# Second-order perturbation theory made rigorous with dressed annihilators: one N–O σ bond and one O–H σ bond of the molecule ON(O)O with its N–O4–H7 angle at 80°

The molecule H₃NO₃ (SMILES ON(O)O, with its heavy atoms numbered from the left), with its N–O4–H7 angle set to 80°. Bond lengths in Å: N–O4 1.37; O4–H7 0.98. We keep 4 electrons in 4 localized RHF/6-31G orbitals, and freeze the other 30. Filled in the mean field: 1 = σ(N–O4), 2 = σ(O4–H7). Empty: 3 = σ*(N–O4), 4 = σ*(O4–H7).

H = Σ h_pq E_pq + ½ Σ (pq|rs) (E_pq E_rs − δ_qr E_ps), where E_pq = a†_p↑ a_q↑ + a†_p↓ a_q↓. It is defined by these rounded integrals, in units of 10 millihartree, with h_pq = h_qp and (pq|rs) = (qp|rs) = (rs|pq). Any others are zero.
h11 = −292, h22 = −287, h33 = −185, h44 = −170, h12 = −33, h13 = 25, h14 = −5, h23 = 8, h24 = −28, h34 = 1
(11|11) = 79, (11|22) = 55, (11|33) = 72, (11|44) = 49, (22|22) = 82, (22|33) = 53, (22|44) = 70, (33|33) = 71, (33|44) = 47, (44|44) = 68
(12|12) = 3, (13|13) = 21, (14|14) = 1, (23|23) = 3, (24|24) = 19, (34|34) = 2
(11|12) = 3, (11|13) = −1, (11|14) = 2, (11|23) = −3, (11|24) = 11, (22|12) = 4, (22|13) = −13, (22|14) = 1, (22|23) = −2, (22|24) = 8, (33|12) = 2, (33|14) = 2, (33|23) = −2, (33|24) = 12, (44|12) = 3, (44|13) = −10, (44|14) = 1, (44|23) = −1
(12|13) = −1, (12|14) = 2, (12|23) = −2, (12|34) = −2, (13|23) = −1, (13|24) = −8, (13|34) = 1, (14|23) = −2, (14|34) = −1, (23|34) = 2

Proved bounds are rounded outwards, and the gaps between them come from the printed numbers. Means, estimates and other approximate numbers below are rounded one at a time, so a list of them can miss its exact total in the last digit, and one that shows as zero may just be small.

The aim is to bound the lowest energy E of 4 electrons from below. The plan, which follows Hastings, is to square operators that annihilate the ground state to first order in the repulsion. Write E12 for E_pq with p = 1 and q = 2, n1 = E11, T12 = E12 + E21, a1 = a_1↑ and |A|² = A†A.

## Normal order about the mean field

The mean-field determinant Φ = |2200⟩ has the energy −783, which is worked out below. Let i and j run over its filled orbitals and a and b over its empty ones, and count holes and excited electrons by x1 = 2 − n1, x2 = 2 − n2, x3 = n3 and x4 = n4. Then
H = −783 + F + V + V† + W,
where V = ½ Σ (ia|jb) E_ai E_bj excites two electrons:
V = 10.5 E31² − E31E32 − 8 E31E42 + 0.5 E41² − 2 E41E32 + 1.5 E32² + 9.5 E42²
W is the rest of the repulsion, written with operators X_pq (p ≤ q) that give zero on Φ: the de-excitations E_ia, the T_ij and T_ab, and δn_p, which is n_p less its value in Φ. It is Σ (pq|rs) X_pq† X_rs, with a factor ½ on each term in which neither X is a de-excitation. That leaves a one-electron operator F. It is the Fock operator, measured from Φ,
106 x1 + 98 x2 + 41 x3 + 48 x4 − 26 T12 − T14 + T23 + T34
less the self-repulsion that W gives to a single hole or excited electron, which is ½ Σ_k (ik|kj) or ½ Σ_c (ac|cb), summed over the orbitals on its own side:
F = 65 x1 + 55.5 x2 + 4.5 x3 + 13 x4 − 22.5 T12 − T14 + T23 + T34

## A trial state

H is small enough to diagonalize numerically, so we use the ground state and its energy to choose a short trial state, allowing up to seven configurations and 26 determinants in all. For an upper bound, mix these configurations, where |↑↓20⟩ means a†_1↑ a†_2↓ a†_3↑ a†_3↓ acting on the vacuum, and so on:
φ1 = |2200⟩
φ2 = |0220⟩
φ3 = |2002⟩
φ4 = |↑↑↓↓⟩ + |↑↓↑↓⟩ − 2|↑↓↓↑⟩ − 2|↓↑↑↓⟩ + |↓↑↓↑⟩ + |↓↓↑↑⟩
φ5 = |↑↓20⟩ − |↓↑20⟩
φ6 = |2020⟩
φ7 = |0022⟩
The determinant |2200⟩ has the energy −2·292 − 2·287 + 79 + 82 + 4·55 − 2·3 = −783. By the Slater–Condon rules, the lower triangle of ⟨φi|H + 783|φj⟩ is
φ1: 0
φ2: 21, 198
φ3: 19, 0, 200
φ4: 48, 36, 36, 2562
φ5: 2, −48, 0, 6, 378
φ6: 3, 3, 2, −12, −50, 225
φ7: 0, 19, 21, 48, 0, 1, 396
Take ψ = 200 φ1 − 21 φ2 − 18 φ3 − 3 φ4 − 4 φ5 − 3 φ6 + 2 φ7. Then ⟨ψ|H + 783|ψ⟩ = −196781 and ⟨ψ|ψ⟩ = 40918, so E ≤ −783 − 196781/40918 ≤ −787.80.

For comparison, second-order perturbation theory lowers the energy by Σ (ia|jb)(2 (ia|jb) − (ib|ja))/(ε_a + ε_b − ε_i − ε_j). With the diagonal of the Fock matrix as ε, and one term for each set of orbitals, that is 441/294 + 2/286 + 208/293 + 1/308 + 9/278 + 361/292 ≈ 3.49. It is an estimate, and not a bound in either direction.

## Dropping the rest of the repulsion

W gives zero on Φ, so dropping it costs nothing at first order. But it has to be nonnegative, and the factor ½, or the rounding of the integrals, can spoil that. Here T12² has the coefficient 1.5, |E14|² has 1 and each of their cross terms 2, whose square is more than the product. Add a little of some |X|², and pay for that out of F, using |E_ia|² ≤ x_i + x_a, δn_p² ≤ 2 x_p, and T_pq² ≤ 2 x_p + 2 x_q for two filled or two empty orbitals. Where W has some to spare, it can give to F instead, because an integer q has q² ≥ ±q. We tune these amounts numerically for the best bound, together with the weights of the squares in the next section.

Since the δn add up to zero, δn4 can be eliminated, and an exact Cholesky factorization of the coefficients then shows that
W + 1.3 δn3² + 1.2 δn4² + 0.3 T12² + 1.9|E14|² + 1.1|E23|² + 0.7 T34² − 2 δn1² − 0.9 δn2² ≥ 0.
The terms after W are at most 0.5 x1 + 0.8 x2 + 5.1 x3 + 5.7 x4, which comes out of F.

## Dressing the annihilators

To first order the ground state is (1 − ½ Σ t_iajb E_ai E_bj) Φ, for some amplitudes t. To that order it is annihilated by a_a + θ_a and by a_i† + θ_i, where
θ_a = Σ t_iajb a_i E_bj (summed over i, j, b) and θ_i = −Σ t_iajb a_a† E_bj (summed over a, j, b).
Square each of these with a weight w_p, and add its partner w_p |θ_p†|², and the same for spin down. The squares contain w_p x_p, which comes out of F. Their cross terms add up to exactly V + V† if
t_iajb = (ia|jb)/(w_i + w_a + w_j + w_b).
What remains is the anticommutator w_p (θ†θ + θθ†), in which the partner has cancelled the terms with six fermion operators. To bound it, expand θ = Σ c_m m, where each m is a different product of three operators that create holes or excited electrons. Each m†m + mm† is at most 1. If m and m′ have no factor in common, m† anticommutes with m′. If they share one or two factors, their cross terms are at most ½ |c c′| or |c c′| times the number of holes and excited electrons in the spin orbitals that they don't share.

The constants add up to the second-order formula with w_a in place of ε_a and −w_i in place of ε_i, so the weights should be as large as F allows. Its coefficients of x, after paying for W, are (64.5, 54.7, −0.6, 7.3). There are as many holes as excited electrons, so a chemical potential can move any amount from one side to the other. Only the sums w_i + w_a matter, and the tightest limit is about w2 + w3 ≤ 54.1. It can be worth exceeding a limit, but then the leftover one-electron operator goes negative, and that is paid for below. To avoid that, some must also be kept back for the cross terms, and a term b T_pq between two filled or two empty orbitals needs the amounts kept back from them to have a product of about b² or more. We alternate between tuning and adjusting what is kept back for the cross terms, and stop after three adjustments. Tuning the weights numerically, together with the changes to W, gives
w1 = 21, w2 = 11, w3 = 11, w4 = 19
The second-order formula then gives 441/64 + 2/54 + 208/62 + 1/80 + 9/44 + 361/60 ≈ 16.52.
With Σ for the sum over the two spins, and rounding up,
θ1 = −(21/64) a3†E31 + (1/54) a3†E32 + (8/62) a3†E42 − (1/80) a4†E41 + (2/62) a4†E32
21 Σ (θ1†θ1 + θ1θ1†) ≤ 5.68 + 1.06 x1 + 1.42 x2 + 1.25 x3 + 1.45 x4
θ2 = (1/54) a3†E31 + (2/62) a3†E41 − (3/44) a3†E32 + (8/62) a4†E31 − (19/60) a4†E42
11 Σ (θ2†θ2 + θ2θ2†) ≤ 2.92 + 0.76 x1 + 0.57 x2 + 1.01 x3 + 0.91 x4
θ3 = (21/64) a1E31 − (1/54) a1E32 − (8/62) a1E42 − (1/54) a2E31 − (2/62) a2E41 + (3/44) a2E32
11 Σ (θ3†θ3 + θ3θ3†) ≤ 3.09 + 1.08 x1 + 1.18 x2 + 0.62 x3 + 0.79 x4
θ4 = (1/80) a1E41 − (2/62) a1E32 − (8/62) a2E31 + (19/60) a2E42
19 Σ (θ4†θ4 + θ4θ4†) ≤ 4.85 + 1.2 x1 + 1.03 x2 + 1.11 x3 + 0.81 x4

Subtracting all this leaves the one-electron operator
39.4 x1 + 39.5 x2 − 15.59 x3 − 15.66 x4 − 22.5 T12 − T14 + T23 + T34
It is zero in Φ. Filling the lowest eigenvectors of its matrix, with their eigenvalues bounded in exact arithmetic, shows that it is never below −0.79. Hence
E ≥ −783 − 5.68 − 2.92 − 3.09 − 4.85 − 0.79 = −800.33

The lower bound is at most 12.53 below the upper bound. Evaluating each nonnegative part in ψ shows where that slack lies.

| part | slack |
| --- | --- |
| the squares of the dressed operators | 8.39 |
| their partners | 0.18 |
| the bounds on the anticommutators | 0.41 |
| the dropped W, and the bounds on the terms added to it | 1.88 |
| the leftover one-electron operator | 1.66 |
| rounding of the total and of the rows above | 0.01 |

We also tried keeping parts of |E13|² and |E24|² back from W and dressing them too, but that raised the bound by only about 0.14, so we stay with the simpler proof. For such a try we roughly estimate each de-excitation's gain, and take up to four, in the order of their orbitals, from those whose estimates are over 8% of the largest.

## Result

So −800.33 ≤ E ≤ −787.80 is proved for this Hamiltonian. The window is 12.53 wide (about 125 millihartree), against the 4.8 by which the upper bound lies below the mean-field determinant. Diagonalizing in floating point gives E ≈ −787.95, which isn't part of the proof.

# The same method for one C–H σ bond and two lone pairs of N-methylformamide with its C1–N–C3–O dihedral at 120°

N-methylformamide (C₂H₅NO, SMILES CNC=O, with its heavy atoms numbered from the left), turned about its N–C3 bond so that the dihedral C1–N–C3–O is 120° (from 180°). Bond lengths in Å: C3–H9 1.11. We keep 6 electrons in 4 localized RHF/6-31G* orbitals, and freeze the other 26. Filled in the mean field: 1 = σ(C3–H9), 2 = p(O), 3 = p(N). Empty: 4 = σ*(C3–H9).

H = Σ h_pq E_pq + ½ Σ (pq|rs) (E_pq E_rs − δ_qr E_ps), where E_pq = a†_p↑ a_q↑ + a†_p↓ a_q↓. It is defined by these rounded integrals, in units of 5 millihartree, with h_pq = h_qp and (pq|rs) = (qp|rs) = (rs|pq). Any others are zero.
h11 = −526, h22 = −467, h33 = −429, h44 = −345, h12 = −17, h13 = −12, h14 = −42, h23 = −5, h24 = −1, h34 = −3
(11|11) = 142, (11|22) = 61, (11|33) = 59, (11|44) = 128, (22|22) = 149, (22|33) = 49, (22|44) = 66, (33|33) = 125, (33|44) = 59, (44|44) = 126
(12|12) = 1, (13|13) = 1, (14|14) = 31, (24|24) = 4, (34|34) = 2
(11|12) = −2, (11|13) = −2, (11|14) = 4, (11|23) = 1, (11|24) = 8, (11|34) = 4, (22|12) = 4, (22|14) = 10, (22|23) = −1, (22|24) = −14, (22|34) = 2, (33|13) = 3, (33|14) = 9, (33|24) = 2, (33|34) = −6, (44|12) = −2, (44|13) = −1, (44|14) = 1, (44|23) = 1, (44|24) = 7, (44|34) = 4
(12|14) = 4, (13|14) = 2, (14|24) = −2, (14|34) = −1

The aim is to bound the lowest energy E of 6 electrons from below.

## Normal order about the mean field

The mean-field determinant Φ = |2220⟩ has the energy −1756, which is worked out below. Let i and j run over its filled orbitals and a and b over its empty ones, and count holes and excited electrons by x1 = 2 − n1, x2 = 2 − n2, x3 = 2 − n3 and x4 = n4. Then
H = −1756 + F + V + V† + W,
where V = ½ Σ (ia|jb) E_ai E_bj excites two electrons:
V = 15.5 E41² − 2 E41E42 − E41E43 + 2 E42² + E43²
W is the rest of the repulsion, written with operators X_pq (p ≤ q) that give zero on Φ: the de-excitations E_ia, the T_ij and T_ab, and δn_p, which is n_p less its value in Φ. That leaves a one-electron operator F. It is the Fock operator, measured from Φ,
146 x1 + 99 x2 + 89 x3 + 124 x4 − 15 T12 − 11 T13 − 4 T23 + T24 + T34
less the self-repulsion that W gives to a single hole or excited electron, which is ½ Σ_k (ik|kj) or ½ Σ_c (ac|cb), summed over the orbitals on its own side:
F = 74 x1 + 24 x2 + 26 x3 + 61 x4 − 14 T12 − 10.5 T13 − 4.5 T23 + T24 + T34

## A trial state

H is small enough to diagonalize numerically, so we use the ground state and its energy to choose a short trial state, allowing up to seven configurations and 26 determinants in all. For an upper bound, mix these configurations, where |↑↓22⟩ means a†_1↑ a†_2↓ a†_3↑ a†_3↓ a†_4↑ a†_4↓ acting on the vacuum, and so on:
φ1 = |2220⟩
φ2 = |0222⟩
φ3 = |↑↓22⟩ − |↓↑22⟩
The determinant |2220⟩ has the energy −2·526 − 2·467 − 2·429 + 142 + 149 + 125 + 4·61 + 4·59 + 4·49 − 2·1 − 2·1 = −1756. By the Slater–Condon rules, the lower triangle of ⟨φi|H + 1756|φj⟩ is
φ1: 0
φ2: 31, 358
φ3: 4, −30, 656
Take ψ = 100 φ1 − 9 φ2 − φ3. Then ⟨ψ|H + 1756|ψ⟩ = −27486 and ⟨ψ|ψ⟩ = 10083, so E ≤ −1756 − 27486/10083 ≤ −1758.72.

For comparison, second-order perturbation theory lowers the energy by Σ (ia|jb)(2 (ia|jb) − (ib|ja))/(ε_a + ε_b − ε_i − ε_j). With the diagonal of the Fock matrix as ε, and one term for each set of orbitals, that is 961/540 + 8/493 + 2/483 + 16/446 + 4/426 ≈ 1.85.

## Dropping the rest of the repulsion

W gives zero on Φ, so dropping it costs nothing at first order. But it has to be nonnegative, and the factor ½, or the rounding of the integrals, can spoil that. Here T12² has the coefficient 0.5, |E14|² has 31 and each of their cross terms 4, whose square is more than the product. Add a little of some |X|², and pay for that out of F, using |E_ia|² ≤ x_i + x_a, δn_p² ≤ 2 x_p, and T_pq² ≤ 2 x_p + 2 x_q for two filled or two empty orbitals. Where W has some to spare, it can give to F instead, because an integer q has q² ≥ ±q.

Since the δn add up to zero, δn4 can be eliminated, and an exact Cholesky factorization of the coefficients then shows that
W + 1.1 T12² + 0.5 T13² + 0.6 T23² + 3.9|E24|² + 0.3|E34|² − 3 δn1² − 0.6 δn2² − 1.2 δn3² − 1.3 δn4² ≥ 0.
The terms after W are at most 0.2 x1 + 6.7 x2 + 1.3 x3 + 2.9 x4, which comes out of F.

## Dressing the annihilators

The constants add up to the second-order formula with w_a in place of ε_a and −w_i in place of ε_i, so the weights should be as large as F allows. Its coefficients of x, after paying for W, are (73.8, 17.3, 24.7, 58.1). Only the sums w_i + w_a matter, and the tightest limit is about w2 + w4 ≤ 75.4. It can be worth exceeding a limit, but then the leftover one-electron operator goes negative, and that is paid for below. Tuning the weights numerically, together with the changes to W, gives
w1 = 106, w2 = 18, w3 = 14, w4 = 14
The second-order formula then gives 961/240 + 8/152 + 2/148 + 16/64 + 4/56 ≈ 4.39.
With Σ for the sum over the two spins, and rounding up,
θ1 = −(31/240) a4†E41 + (2/152) a4†E42 + (1/148) a4†E43
106 Σ (θ1†θ1 + θ1θ1†) ≤ 3.59 + 0.28 x1 + 0.19 x2 + 0.11 x3
θ2 = (2/152) a4†E41 − (4/64) a4†E42
18 Σ (θ2†θ2 + θ2θ2†) ≤ 0.15 + 0.02 x1 + 0.02 x2
θ3 = (1/148) a4†E41 − (2/56) a4†E43
14 Σ (θ3†θ3 + θ3θ3†) ≤ 0.04 + 0.01 x1 + 0.01 x3
θ4 = (31/240) a1E41 − (2/152) a1E42 − (1/148) a1E43 − (2/152) a2E41 + (4/64) a2E42 − (1/148) a3E41 + (2/56) a3E43
14 Σ (θ4†θ4 + θ4θ4†) ≤ 0.63 + 0.3 x1 + 0.24 x2 + 0.16 x3

Subtracting all this leaves the one-electron operator
−32.81 x1 − 1.15 x2 + 10.42 x3 + 44.1 x4 − 14 T12 − 10.5 T13 − 4.5 T23 + T24 + T34
It is zero in Φ. Filling the lowest eigenvectors of its matrix, with their eigenvalues bounded in exact arithmetic, shows that it is never below −0.17. Hence
E ≥ −1756 − 3.59 − 0.15 − 0.04 − 0.63 − 0.17 = −1760.58

The lower bound is at most 1.86 below the upper bound.

| part | slack |
| --- | --- |
| the squares of the dressed operators | 0.70 |
| their partners | 0.03 |
| the bounds on the anticommutators | 0.03 |
| the dropped W, and the bounds on the terms added to it | 0.78 |
| the leftover one-electron operator | 0.31 |
| rounding of the total and of the rows above | 0.01 |

## Dressing the de-excitations too

The squares would vanish on the ground state, to first order, if their amplitudes were right. But moving the pair from 1 to 4 has t ≈ 0.13, against 0.090 in ψ, because its denominator is too small. The dropped W contains (ia|ia) |E_ia|², which repels the state in which both electrons have moved from i to a. So keep a part k |E_ia|² back from W, and dress it as well. Between the occupations (2, 0) and (0, 2) of i and a, |E_ia|² + t (E_ai² + E_ia²) + 2t² is at least the square 2 (t, 1)ᵀ(t, 1), and elsewhere it is nonnegative. That adds 2k to the denominator D = 2 w_i + 2 w_a of this one amplitude. If all of K = (ia|ia) could be kept, the gain would be K²/D − K²/(D + 2K).

| i → a | K | D | estimated gain |
| --- | --- | --- | --- |
| 1 → 4 | 31 | 240 | 0.82 |
| 2 → 4 | 4 | 64 | 0.03 |
| 3 → 4 | 2 | 56 | 0.00 |

But the more is kept, the more it costs to keep the rest of W nonnegative. In this step we consider only the de-excitations whose estimated gains are over 8% of the largest, and at most the first four of those. Try it for 1 → 4. Tuning everything again gives k = 18.2 for 1 → 4.

Since the δn add up to zero, δn4 can be eliminated, and an exact Cholesky factorization of the coefficients then shows that
W − 18.2|E14|² + 2.3 T12² + 1.3 T13² + 0.6 T23² + 4|E24|² + 0.3|E34|² − 0.4 δn1² − 5.6 δn2² − 7.2 δn3² − 1.4 δn4² ≥ 0.
Apart from those kept back, the terms after W are at most 6.8 x1 + 4.2 x2 − 3.1 x3 + 2.9 x4, which comes out of F.

The weights from the same tuning are
w1 = 98, w2 = 19, w3 = 16, w4 = 16
for which the second-order formula gives 961/264.4 + 8/149 + 2/146 + 16/70 + 4/64 ≈ 3.99.
With the new denominators in the θ,
98 Σ (θ1†θ1 + θ1θ1†) ≤ 2.74 + 0.24 x1 + 0.17 x2 + 0.09 x3
19 Σ (θ2†θ2 + θ2θ2†) ≤ 0.14 + 0.02 x1 + 0.02 x2
16 Σ (θ3†θ3 + θ3θ3†) ≤ 0.04 + 0.01 x1 + 0.01 x3
16 Σ (θ4†θ4 + θ4θ4†) ≤ 0.6 + 0.3 x1 + 0.24 x2 + 0.15 x3
18.2 (|E14|² + (31/264.4)(E41² + E14²)) ≥ −0.51

Subtracting all this leaves the one-electron operator
−31.37 x1 + 0.37 x2 + 12.85 x3 + 42.1 x4 − 14 T12 − 10.5 T13 − 4.5 T23 + T24 + T34
It is zero in Φ. Filling the lowest eigenvectors of its matrix, with their eigenvalues bounded in exact arithmetic, shows that it is never below −0.18. Hence
E ≥ −1756 − 2.74 − 0.14 − 0.04 − 0.6 − 0.51 − 0.18 = −1760.21

The lower bound is at most 1.49 below the upper bound.

| part | slack |
| --- | --- |
| the squares of the dressed operators | 0.47 |
| their partners | 0.03 |
| the bounds on the anticommutators | 0.04 |
| the dressed E14 | 0.04 |
| the dropped W, and the bounds on the terms added to it | 0.59 |
| the leftover one-electron operator | 0.31 |
| rounding of the total and of the rows above | 0.01 |

## Result

So −1760.21 ≤ E ≤ −1758.72 is proved for this Hamiltonian. The window is 1.49 wide (about 7.5 millihartree), against the 2.72 by which the upper bound lies below the mean-field determinant. Diagonalizing in floating point gives E ≈ −1758.83, which isn't part of the proof.